Intermediate Hamiltonians for the exponential well in two dimensions

In the continuum in two dimensions, H = −∇² + V(r) (ħ = 1, mass ½), with V(r) = −60e^(−r). Bound the lowest level E with |m| = 1 and with |m| = 2, by splitting off a solvable Coulomb Hamiltonian H₀ and projecting the rest on N functions. Errors, in brackets, are relative to the binding energy.

Bounds are rounded outwards (lower ones down, upper ones up), and the Sturmians' κ and Z in the safe direction. Errors come from the printed numbers.

Write H = H₀ + W with W > 0. By Cauchy–Schwarz, W ≥ Σ|i⟩(B⁻¹)ᵢⱼ⟨j| for any N functions, where Bᵢⱼ = ⟨i|1/W|j⟩. Bazley takes H₀'s lowest eigenstates, so the levels are bounded below by those of an N×N matrix, but capped at the first level of H₀ that is left out. Ritz's upper bound uses ⟨i|W|j⟩ in place of B⁻¹. Integrals and eigenvalues are enclosed in interval arithmetic, and errors are measured from the middle of a validated node count's interval. The tables give that matrix's lowest eigenvalue, the cap, and the resulting bounds.

For |m| = 1, −24.090487 < E < −24.090486, and the next level is between −11.30 and −11.29. The base potential −23/r leaves W = 23/r − 60e^(−r). H₀'s levels begin −529/9, −21.16 and −529/49, and its first two reduced radial functions are r^(3/2) e^(−23r/3) and (1 − 46r/15)r^(3/2) e^(−23r/5). In the first, ⟨1/W⟩ ≈ 0.0351983, whose inverse 28.4105 replaces ⟨W⟩ ≈ 70.9542. For N = 2, with normalized functions, B ≈ [[0.03519827, −0.05246653], [−0.05246653, 0.5213626]] and B⁻¹ ≈ [[33.4243, 3.36360], [3.36360, 2.25654]].
N | matrix's lowest | cap | lower | Ritz | lower, next level
1 | −30.37 | −21.16 | −30.4 (26%) | 12.2 (151%) | −21.2 (88%)
2 | −26.79 | −529/49 | −26.8 (11%) | −23.52 (2.4%) | −17.5 (55%)
3 | −25.79 | −529/81 | −25.8 (7.1%) | −23.68 (1.7%) | −16.6 (47%)
4 | −25.51 | −529/121 | −25.6 (6.3%) | −23.72 (1.5%) | −16.0 (42%)
6 | −25.33 | −529/225 | −25.4 (5.4%) | −23.75 (1.4%) | −15.4 (36%)

The deeper base −73/r, tuned for N = 6, has the levels −5329/9, −213.16 and −5329/49. In its lowest state, ⟨1/W⟩ ≈ 0.001218127, whose inverse 820.932 replaces ⟨W⟩ ≈ 1128.91. For N = 2, with normalized functions, B ≈ [[0.001218127, −0.0004966839], [−0.0004966839, 0.004088363]] and B⁻¹ ≈ [[863.717, 104.931], [104.931, 257.344]].
N | matrix's lowest | cap | lower | Ritz | lower, next level
1 | 228.8 | −213.16 | −214 (788%) | 537 (2330%) | −214 (1790%)
2 | 3.17 | −5329/49 | −108.8 (352%) | 17.6 (173%) | −108.8 (863%)
3 | −21.74 | −5329/81 | −65.8 (173%) | −20.0 (17%) | −65.8 (483%)
4 | −24.0767 | −5329/121 | −44.1 (83%) | −24.028 (0.26%) | −44.1 (290%)
6 | −24.10037 | −5329/225 | −24.1004 (0.041%) | −24.0812 (0.039%) | −23.7 (110%)
The cap sets the lower bound on E at N = 1, 2, 3 and 4.

Bound Coulomb states are not complete, but the Sturmians Sₙ, which are r^(3/2) e^(−κr) times Laguerre polynomials orthonormal in the weight 1/r, are. With a base −Z/r, they make H₀ + κ² diagonal, with entries 2κ(n + 1.5) − Z for n = 0, 1, …. Projecting W on Sₙ/r then proves E ≥ −κ² if that diagonal plus B⁻¹ is positive, and no omitted entry is negative. Any Z ≥ 23 keeps W positive, and Z is taken about as large as the omitted entries allow. The Ritz column uses its own κ, at which −κ² is its result. For N = 1, κ = 4.928 and Z = 24.6 give the entries −9.816 and 0.04, and B⁻¹ ≈ 9.81759 lifts the first to 0.0016. For N = 2, κ = 4.9106 and Z = 34 give the entries −19.2682, −9.447 and 0.3742. Then B ≈ [[0.04888990, −0.01168546], [−0.01168546, 0.06046009]], and the sum [[2.17658, 4.14475], [4.14475, 7.89392]] has determinant 0.0028.
N | κ | Z | lower | Sturmian Ritz | time
1 | 4.928 | 24.6 | −24.29 (0.83%) | −19.5 (19%) | 80 ms
2 | 4.9106 | 34 | −24.114 (0.098%) | −23.98 (0.46%) | 0.1 s
3 | 4.908258 | 44 | −24.09100 (0.0021%) | −24.056 (0.14%) | 0.2 s
4 | 4.908218 | 53 | −24.09061 (0.00051%) | −24.09007 (0.0017%) | 0.3 s
From below, three Sturmians beat the best result with six bound states.

For |m| = 2, −15.2458682 < E < −15.2458681, and the next level is between −6.391 and −6.390. With the base −23/r, H₀'s levels begin −21.16, −529/49 and −529/81, and its first two reduced radial functions are r^(5/2) e^(−23r/5) and (1 − 46r/35)r^(5/2) e^(−23r/7). In the first, ⟨1/W⟩ ≈ 0.349731, whose inverse 2.85934 replaces ⟨W⟩ ≈ 10.0144. For N = 2, with normalized functions, B ≈ [[0.349731, −0.193139], [−0.193139, 0.496099]] and B⁻¹ ≈ [[3.64247, 1.41807], [1.41807, 2.56780]].
N | matrix's lowest | cap | lower | Ritz | lower, next level
1 | −18.301 | −529/49 | −18.4 (21%) | −11.1 (27%) | −10.80 (69%)
2 | −17.73 | −529/81 | −17.8 (17%) | −13.9 (8.8%) | −8.02 (25%)
3 | −17.41 | −529/121 | −17.5 (15%) | −14.37 (5.7%) | −8.02 (25%)
4 | −17.24 | −529/169 | −17.3 (13%) | −14.52 (4.8%) | −8.02 (25%)
6 | −17.08 | −529/289 | −17.1 (12%) | −14.64 (4.0%) | −8.01 (25%)

The deeper base −65/r, tuned for N = 6, has the levels −169, −4225/49 and −4225/81. In its lowest state, ⟨1/W⟩ ≈ 0.00436583, whose inverse 229.052 replaces ⟨W⟩ ≈ 290.158. For N = 2, with normalized functions, B ≈ [[0.00436583, −0.00177180], [−0.00177180, 0.0110288]] and B⁻¹ ≈ [[245.027, 39.3641], [39.3641, 96.9956]].
N | matrix's lowest | cap | lower | Ritz | lower, next level
1 | 60.05 | −4225/49 | −86.3 (466%) | 122 (900%) | −86.3 (1250%)
2 | −7.73 | −4225/81 | −52.2 (242%) | −2.7 (82%) | −52.2 (717%)
3 | −14.986 | −4225/121 | −35.0 (130%) | −14.74 (3.3%) | −35.0 (448%)
4 | −15.24586544 | −25 | −25.0 (64%) | −15.2436 (0.015%) | −25.0 (291%)
6 | −15.246156 | −4225/289 | −15.24616 (0.0019%) | −15.24533 (0.0035%) | −14.62 (129%)
The cap sets the lower bound on E at N = 1, 2, 3 and 4.

With Sturmians, the entries are 2κ(n + 2.5) − Z. For N = 1, κ = 3.924 and Z = 27.4 give the entries −7.78 and 0.068, and B⁻¹ ≈ 7.78237 lifts the first to 0.0024. For N = 2, κ = 3.90559 and Z = 35 give the entries −15.47205, −7.66087 and 0.15031. Then B ≈ [[0.063382749, −0.0092424693], [−0.0092424693, 0.062186801]], and the sum [[0.6546170, 2.396814], [2.396814, 8.775938]] has determinant 0.00016.
N | κ | Z | lower | Sturmian Ritz | time
1 | 3.924 | 27.4 | −15.40 (1.0%) | −14.1 (7.5%) | 40 ms
2 | 3.90559 | 35 | −15.2537 (0.051%) | −15.09 (1.0%) | 0.1 s
3 | 3.90492 | 42 | −15.2485 (0.017%) | −15.2373 (0.056%) | 0.2 s
4 | 3.90464 | 50 | −15.24622 (0.0023%) | −15.2392 (0.044%) | 0.2 s
6 | 3.90459644 | 66 | −15.2458734 (0.000034%) | −15.245836 (0.00021%) | 0.5 s
From below, six Sturmians beat the best result with six bound states.